Ground-state bootstrap of an anharmonic well in a magnetic field

A spinless particle of unit mass and charge moves in ℝ³, with ħ = 1, in a uniform field B = 2 along z. H = ½(p − A)² + V, with A = ½B(−y, x, 0) and
  V = −(x² + y² + z²) + 0.5(x² + y² + z²)² − 0.5(x²y² + x²z² + y²z²) + 2x².
Bound the ground energy E₀ on both sides.

Bounds, including those on V and trial energies, are rounded outwards (lower ones down, upper ones up). Widths, growth factors and percentages come from the printed numbers, and keep two significant digits.

Expanded,
  H = 0.5p_x² + 0.5p_y² + 0.5p_z² − xp_y + yp_x + 0.5x⁴ + 0.5x²y² + 0.5x²z² + 0.5y⁴ + 0.5y²z² + 0.5z⁴ + 1.5x² − 0.5y² − z².
Means are averaged over the symmetries z → −z; (x, y) → (−x, −y); y → −y with complex conjugation. The equations of motion are
  i[H, x] = p_x + y
  i[H, y] = p_y − x
  i[H, z] = p_z
  i[H, p_x] = p_y − 2x³ − xy² − xz² − 3x
  i[H, p_y] = −p_x − x²y − 2y³ − yz² + y
  i[H, p_z] = −x²z − y²z − 2z³ + 2z
and stationarity gives
  O = xy: ⟨xp_y⟩ + ⟨yp_x⟩ − ⟨x²⟩ + ⟨y²⟩ = 0
  O = xp_x: ⟨p_x²⟩ + ⟨xp_y⟩ + ⟨yp_x⟩ − 2⟨x⁴⟩ − ⟨x²y²⟩ − ⟨x²z²⟩ − 3⟨x²⟩ = 0
  O = yp_y: ⟨p_y²⟩ − ⟨xp_y⟩ − ⟨yp_x⟩ − ⟨x²y²⟩ − 2⟨y⁴⟩ − ⟨y²z²⟩ + ⟨y²⟩ = 0
  O = zp_z: ⟨p_z²⟩ − ⟨x²z²⟩ − ⟨y²z²⟩ − 2⟨z⁴⟩ + 2⟨z²⟩ = 0
No operator lowers the ground energy, so ⟨O†[H, O]⟩ ≥ 0:
  O = x − iy: −⟨xp_y⟩ + ⟨yp_x⟩ + ⟨x²⟩ + ⟨y²⟩ + 1 ≥ 0
  O = p_x + ip_y: −⟨p_x²⟩ − ⟨p_y²⟩ + 2⟨x³p_y⟩ − ⟨x²yp_x⟩ + ⟨xy²p_y⟩ + ⟨xz²p_y⟩ − 2⟨y³p_x⟩ − ⟨yz²p_x⟩ + 3⟨xp_y⟩ + ⟨yp_x⟩ + 3.5⟨x²⟩ + 3.5⟨y²⟩ + ⟨z²⟩ + 1 ≥ 0
  O = p_x − ip_y: ⟨p_x²⟩ + ⟨p_y²⟩ − 2⟨x³p_y⟩ + ⟨x²yp_x⟩ − ⟨xy²p_y⟩ − ⟨xz²p_y⟩ + 2⟨y³p_x⟩ + ⟨yz²p_x⟩ − 3⟨xp_y⟩ − ⟨yp_x⟩ + 3.5⟨x²⟩ + 3.5⟨y²⟩ + ⟨z²⟩ + 1 ≥ 0
  O = p_x − ix: −⟨p_x²⟩ + ⟨xp_y⟩ − ⟨yp_x⟩ − 2⟨x⁴⟩ − ⟨x²y²⟩ − ⟨x²z²⟩ + 0.5⟨y²⟩ + 0.5⟨z²⟩ + 2 ≥ 0
  O = p_z − iz: −⟨p_z²⟩ − ⟨x²z²⟩ − ⟨y²z²⟩ − 2⟨z⁴⟩ + 0.5⟨x²⟩ + 0.5⟨y²⟩ + 5⟨z²⟩ − 0.5 ≥ 0
Products of x and p are Weyl-ordered.

The lowest Landau level and V ≥ −0.667, which a sum of squares proves, give E₀ ≥ 0.333. With mixed moments, H equals 0.94 + Σ v†Gv, where the positive pivots of G's Gaussian elimination show that it is a sum of squares:
  v = (z², y², x², 1), G = [0.5, 0.25, 0.25, −0.6065; 0.25, 0.5, 0.25, −0.5845; 0.25, 0.25, 0.5, −0.465; −0.6065, −0.5845, −0.465, 0.999], pivots ≈ 0.50, 0.38, 0.33, 0.039
    v†Gv = 0.5x⁴ + 0.5x²y² + 0.5x²z² + 0.5y⁴ + 0.5y²z² + 0.5z⁴ − 0.93x² − 1.169y² − 1.213z² + 0.999
  v = (p_y, ip_x, iy, x), G = [0.5, −0.309, −0.535, −0.5; −0.309, 0.5, 0.5, 1.08; −0.535, 0.5, 0.669, 0.957; −0.5, 1.08, 0.957, 2.43], pivots ≈ 0.50, 0.31, 0.0037, 0.0064
    v†Gv = 0.5p_x² + 0.5p_y² − xp_y + yp_x + 2.43x² + 0.669y² − 1.615
  v = (ip_z, z), G = [0.5, 0.324; 0.324, 0.213], pivots ≈ 0.50, 0.0030
    v†Gv = 0.5p_z² + 0.213z² − 0.324
So E₀ ≥ 0.94.

By themselves, squares O†O with O above weight 2 add nothing, since their leading terms can't cancel. They count in the rows that impose both ⟨O†O⟩ ≥ 0 and ⟨O†[H, O]⟩ ≥ 0. The weights are 1 for x, y and z and 2 for each momentum. The table has the least and greatest ⟨H⟩ that the constraints allow, for all O up to a weight, from exactly checked semidefinite duals. The width between them is relative to E₀ − min V ≈ 2.21.

constraints | free moments | lower | upper | width | seconds
squares only | 14 | 0.98 | none | — | 0.04
both, weight 2 | 13 | 0.98 | 1.97 | 0.45 | 0.05
both, weight 3 | 34 | 1.534 | 1.69 | 0.071 | 0.1
both, weight 4 | 71 | 1.54794 | 1.5524 | 0.0020 | 0.8
both, weight 5 | 139 | 1.54806666 | 1.548085 | 8.3×10⁻⁶ | 9
both, weight 6 | 245 | 1.54806728 | 1.54806746 | 8.1×10⁻⁸ | 110

A trial state with 24 oscillator states a mode gives E₀ ≤ 1.54806730. With constraints left out at weight 4, each bound's distance from the opposite end of the best interval, [1.54806728, 1.54806730], grows by the factor in brackets:

restriction | lower | upper
momenta appear in no product | 1.516 (×250) | 1.96 (×95)
no product of two momenta | 1.5469 (×9.2) | 1.5545 (×1.5)
no O above weight 2 mixes variables | 1.488 (×470) | 1.71 (×37)
⟨O†[H, O]⟩ ≥ 0 only to weight 3, stationarity kept | 1.534 (×110) | 1.69 (×33)
⟨O†O⟩ only to weight 3 | 1.5390 (×71) | 1.617 (×16)

With ⟨H⟩ at most the trial state's energy, the constraints bound other means, beside uncertified values.

mean of | certified at weight 4 | an optimum with squares only
L = xp_y − yp_x | [0.0939, 0.0953] | 0.26
x² + y² | [0.6520, 0.6535] | 0.88
x² − y² | [−0.2446, −0.2429] | −0.48
(x² + y²)² | [0.8139, 0.8163] | 0.78

The trial states (x + iy)ᵐ exp(−(x² + y²)/4v − z²/1.76) have energies
  m = 0: 0.25/v + 7397/55000 + 1.44v + 3.5v² ≤ 1.705 at v = 0.27
  m = 1: 0.5/v − 47603/55000 + 2.88v + 10.5v² ≤ 2.511 at v = 0.25
At B = 0, weight 4 and a trial state put the ground energy in [1.24893, 1.24906], so the diamagnetic shift is in [0.299007, 0.299138]. Keeping the zero-field state adds B²⟨x² + y²⟩/8 ≈ 0.3655, which is 22% above the shift's upper bound. In other fields, at weight 4:

B | E₀ | ⟨xp_y − yp_x⟩
1 | [1.3277, 1.3331] | [0.0431, 0.0462]
3 | [1.8722, 1.8768] | [0.1516, 0.1570]
4 | [2.2630, 2.2683] | [0.2248, 0.2349]